Bounds on the charge gap of tetradecaheptaene in the Hubbard model

The molecule is C₁₄H₁₆, with the SMILES C=CC=CC=CC=CC=CC=CC=C. Its 14 carbons, numbered in that order, have one π orbital each, and the 13 bonds are 1–2–…–14. The Hamiltonian is H = −t Σ hᵢⱼ + U Σ nᵢ↑nᵢ↓, where hᵢⱼ = Σσ (c†ᵢσ cⱼσ + h.c.) hops along a bond. Here t = 1 and U = 4, so energies are in units of t.

E(N) is the lowest energy of this finite lattice model with N π electrons and any spin. We bound Δ = E(15) + E(13) − 2E(14), the model's ionization energy less its electron affinity.

Bounds are rounded outwards (lower ones down, upper ones up). Differences and percentages come from the printed numbers.

The Hückel levels are ±1.9563, ±1.8271, ±1.6180, ±1.3383, ±1, ±0.6180 and ±0.2091, so 14 free electrons close a shell below a gap of 0.4182. Atom by atom, the frontier orbitals are (0.36, 0.08, −0.35, −0.15, 0.32, 0.21, −0.27, −0.27, 0.21, 0.32, −0.15, −0.35, 0.08, 0.36) at −0.2091 and (0.36, −0.08, −0.35, 0.15, 0.32, −0.21, −0.27, 0.27, 0.21, −0.32, −0.15, 0.35, 0.08, −0.36) at 0.2091. The graph is bipartite, so particle–hole symmetry gives E(15) = E(13) + 4.

energy | N = 13 | N = 14 | N = 15 | second difference
free electrons | −16.9245 | −17.1336 | −16.9245 | 0.4182
least interaction energy | 0 | 0 | 4 | 4
best determinant found (upper bounds) | −6.952 | −6.125 | −2.952 | 2.346
matrix-product state (upper bounds) | −8.853 | −7.672 | −4.853 | 1.638

To prove Δ > 0, lower bounds on E(13) and E(15) must add up to more than 2×(−7.672) = −15.344. For each N we minimize ⟨H⟩ over moments for which ⟨A†B⟩ is a positive semidefinite matrix and ⟨A†(Σnᵢ − N)⟩ = 0, averaging over the twofold symmetry of H, and verify the dual solution in interval arithmetic. For N = 13 and 15 every multiplet has a member with total Sᶻ = ½, so that is fixed too. Rung 0 draws A and B from 1, cᵢσ, nᵢ, nᵢ↑nᵢ↓, cᵢ↑cᵢ↓ and the spins Sᵢ, and each later rung adds a family, all together with adjoints, spin-rotated images and i ↔ j.

rung | added | most moments | seconds | E(13) ≥ | E(14) ≥ | E(15) ≥ | Δ ≥ | Δ ≤
0 | – | 637 | 1.2 | −16.925 | −17.134 | −12.925 | −14.506 | 20.562
1 | nᵢ↓cᵢ↑ on the 14 atoms | 917 | 1.9 | −10.312 | −8.929 | −6.312 | −1.280 | 4.152
2 | Sᶻᵢcⱼ↑ + S⁻ᵢcⱼ↓ on the 13 bonds | 1871 | 9.0 | −9.653 | −8.268 | −5.653 | 0.038 | 2.830
3 | Sᶻᵢcₖ↑ + S⁻ᵢcₖ↓ on the 12 pairs i, k two bonds apart | 3303 | 42 | −9.439 | −8.044 | −5.439 | 0.466 | 2.382

Rung 2 is the first to prove Δ > 0. By the last, 14 electrons are favoured over both 13 and 15 for every chemical potential between −7.672 + 9.439 = 1.767 and −5.439 + 7.672 = 2.233. From rung 3 on, the interaction provably widens the free gap of 0.4182. The last brackets on the three energies are 0.586, 0.372 and 0.586 wide, which makes that on Δ 1.916 wide, or 117% of the trial states' |Δ|.

Rung 2 gives these bounds when it is told less about the sector.

rung 2 with | E(13) ≥ | E(14) ≥ | E(15) ≥ | Δ ≥ | Δ ≤
no condition on Sᶻ | −9.705 | −8.268 | −5.705 | −0.066 | 2.830
only ⟨Σnᵢ⟩ = N | −9.705 | −8.268 | −5.705 | −0.066 | 2.830

These are some of the last rung's uncertified moments, with the symmetry-averaged trial states' in brackets.

moment | N = 13 | N = 14 | N = 15
⟨n₁⟩ | 0.952 (0.970) | 1.000 (1.000) | 1.048 (1.030)
⟨n₂⟩ | 0.947 (0.968) | 1.000 (1.000) | 1.053 (1.032)
⟨n₃⟩ | 0.923 (0.932) | 1.000 (1.000) | 1.077 (1.068)
⟨n₄⟩ | 0.921 (0.933) | 1.000 (1.000) | 1.079 (1.067)
⟨n₅⟩ | 0.917 (0.902) | 1.000 (1.000) | 1.083 (1.098)
⟨n₆⟩ | 0.919 (0.903) | 1.000 (1.000) | 1.081 (1.097)
⟨n₇⟩ | 0.920 (0.891) | 1.000 (1.000) | 1.080 (1.109)
Σ⟨nᵢ↑nᵢ↓⟩ | 1.042 (1.167) | 1.316 (1.338) | 2.042 (2.167)

For other values of U rung 2 gives:

U | E(13) | E(14) | E(15) | Δ ≥ | trial Δ | Δ ≤
1 | [−14.319, −14.181] | [−14.047, −13.916] | [−13.319, −13.181] | 0.194 | 0.470 | 0.732
2 | [−12.323, −11.948] | [−11.611, −11.279] | [−10.323, −9.948] | −0.088 | 0.662 | 1.326
8 | [−7.021, −5.936] | [−4.963, −4.382] | [0.979, 2.064] | 2.722 | 4.892 | 6.054
16 | [−5.116, −4.039] | [−2.647, −2.284] | [10.884, 11.961] | 10.336 | 12.490 | 13.216